Quantum bond vibrations in a C₂₀H₁₄ skeleton with two six-membered rings and two seven-membered rings

In a Su–Schrieffer–Heeger model without Coulomb terms, 20 π electrons in all, each of spin ½, move on 20 carbon atoms, bonded along 1–2–3–4–5–6–7–8–9–3, 1–20–19–4, 6–13–12–11–10–7, 11–18–17–16–15–14–12. The one-electron matrix h has −t on each of the 23 bonds, and each t is the coordinate of its own untruncated oscillator, with the potential (t − 1)²/κ and the quantum ω. In units of an unstrained bond's hopping, κ = 0.4 and ω = 0.05. Enclose the ground energy E, counted from the free oscillators' zero-point energy.

Bounds are rounded outwards (lower ones down, upper ones up), and both terms of a bond's energy are rounded so as to lower it. The tables' gaps come from the printed numbers.

At t = 1, det(x + h) = x²⁰ − 23x¹⁸ + 221x¹⁶ − 1159x¹⁴ − 4x¹³ + 3638x¹² + 52x¹¹ − 7047x¹⁰ − 256x⁹ + 8363x⁸ + 604x⁷ − 5806x⁶ − 712x⁵ + 2109x⁴ + 390x³ − 300x² − 74x + 1. The occupied Hückel levels are −2.439, −2.206, −1.847, −1.554, −1.432, −1.335, −1.183, −0.929, −0.606, −0.013, which before rounding give −27.090. A Lewis structure that doubles 1–20, 2–3, 4–19, 5–6, 7–10, 8–9, 11–18, 12–13, 14–15, 16–17, at t = 1.4, gives E ≤ −10·2.4 = −24.

At any geometry the electrons' energy is at least −tr|X|, with X = h − μ, and tr|X| ≤ tr(A + XA⁻¹X)/2 for every matrix A > 0. That is quadratic in the t's, so H lies above a set of softened harmonic oscillators. For μ = 0 and a diagonal A, each atom adds −A/2. A bond gains −ct², with c the mean of 1/A on its two atoms, and its ground energy is −c/(1 − κc) + (ω/2)(√(1 − κc) − 1).
A = 1.9, as in McClelland's bound, gives E ≥ −20·0.95 − 23(0.6667 + 0.0028) = −34.3985. Better, take A = 1.8 on the 14 atoms with two bonds and 2.2 on the six atoms with three bonds:
eight bonds of type 2–2: c = 5/9, 1 − κc = 7/9, energy −0.7143 − 0.003
twelve bonds of type 2–3: c = 50/99, 1 − κc = 79/99, energy −0.633 − 0.0027
three bonds of type 3–3: c = 5/11, 1 − κc = 9/11, energy −0.5556 − 0.0024
So E ≥ −(14·1.8 + 6·2.2)/2 − 8·0.7173 − 12·0.6357 − 3·0.558 = −34.2408.

From above, relaxing the bonds to t = 1 + κp, with p the bond order, moves the levels to −2.98, −2.71, −2.29, −1.94, −1.78, −1.66, −1.44, −1.17, −0.80, −0.04, at an elastic cost of 3.280. From the unrounded levels, that determinant gives E ≤ −30.354, and mixing in states with one phonon and one electron–hole pair gives E ≤ −30.383 (40 ms). The unrounded levels' HOMO–LUMO gap goes from 0.337 to 0.459. The tables give upper minus lower bound relative to the upper bound's gain over Hückel, here 3.293. The choice A = |X|, with μ at the Fermi level, makes the inequality exact at one geometry. At the relaxed one its diagonal is 1.65, 1.63, 1.91, 1.95, 1.44, 1.94, 1.90, 1.58, 1.58, 1.55, 1.91, 1.93, 1.53, 1.52, 1.63, 1.56, 1.63, 1.52, 1.61, 1.67. The first two rows are worked above, and each later bound is a separate certificate with a full matrix A.
A | E ≥ | gap
a number | −34.3985 | 122%
by number of bonds | −34.2408 | 117%
|X| with every t ≈ 1.24 | −30.560 | 5.4%
|X| at the relaxed geometry | −30.495 | 3.4%
optimized (50 ms) | −30.490 | 3.2%

At the relaxed geometry the comparison potential touches the true one and is convex, so for classical nuclei that geometry is the global minimum (to 10⁻⁶ in energy). The optimized A leaves frequencies of 0.58 to 0.90 times ω. Against the determinant it loses 0.136, 3.2% of that in the potential's minimum and 96.8% in zero-point energy, while the phonon admixture gains 0.029. Uncertified:
bonds | Hückel p | relaxed t | mean t in the lower bound
1–2 | 0.69 | 1.27 | 1.27
1–20 | 0.62 | 1.25 | 1.25
2–3 | 0.60 | 1.24 | 1.24
3–4 | 0.50 | 1.21 | 1.20
3–9 | 0.49 | 1.18 | 1.18
4–5 | 0.55 | 1.21 | 1.21
4–19 | 0.57 | 1.23 | 1.23
5–6 | 0.59 | 1.25 | 1.25
6–7, 11–12 | 0.46 | 1.18 | 1.18
6–13 | 0.56 | 1.21 | 1.22
7–8 | 0.48 | 1.18 | 1.18
7–10 | 0.65 | 1.28 | 1.27
8–9 | 0.76 | 1.32 | 1.32
10–11 | 0.57 | 1.22 | 1.22
11–18 | 0.57 | 1.24 | 1.23
12–13 | 0.63 | 1.27 | 1.26
12–14 | 0.51 | 1.19 | 1.19
14–15 | 0.71 | 1.30 | 1.29
15–16 | 0.60 | 1.22 | 1.23
16–17 | 0.65 | 1.27 | 1.27
17–18 | 0.65 | 1.25 | 1.25
19–20 | 0.70 | 1.28 | 1.28

one change | range of relaxed t | E ≥, relaxed A | E ≥, optimized A | E ≤ | gap
ω = 0.03 | as above | −30.439 | −30.437 | −30.372 | 2.0%
ω = 0.3 | as above | −31.194 | −31.076 | −30.499 | 17%
ω = 0.5 | as above | −31.754 | −31.492 | −30.572 | 26%
ω = 1 | as above | −33.152 | −32.432 | −30.715 | 47%
κ = 0.1 | 1.05 to 1.08 | −27.942 | −27.941 | −27.912 | 3.5%
κ = 0.2 | 1.09 to 1.16 | −28.793 | −28.791 | −28.734 | 3.5%
κ = 0.3 | 1.13 to 1.24 | −29.644 | −29.640 | −29.558 | 3.3%
κ = 1.2 | 1.41 to 2.06 | unstable | −37.372 | −37.091 | 2.8%
κ = 1.5 | 1.47 to 2.35 | unstable | −40.027 | −39.685 | 2.7%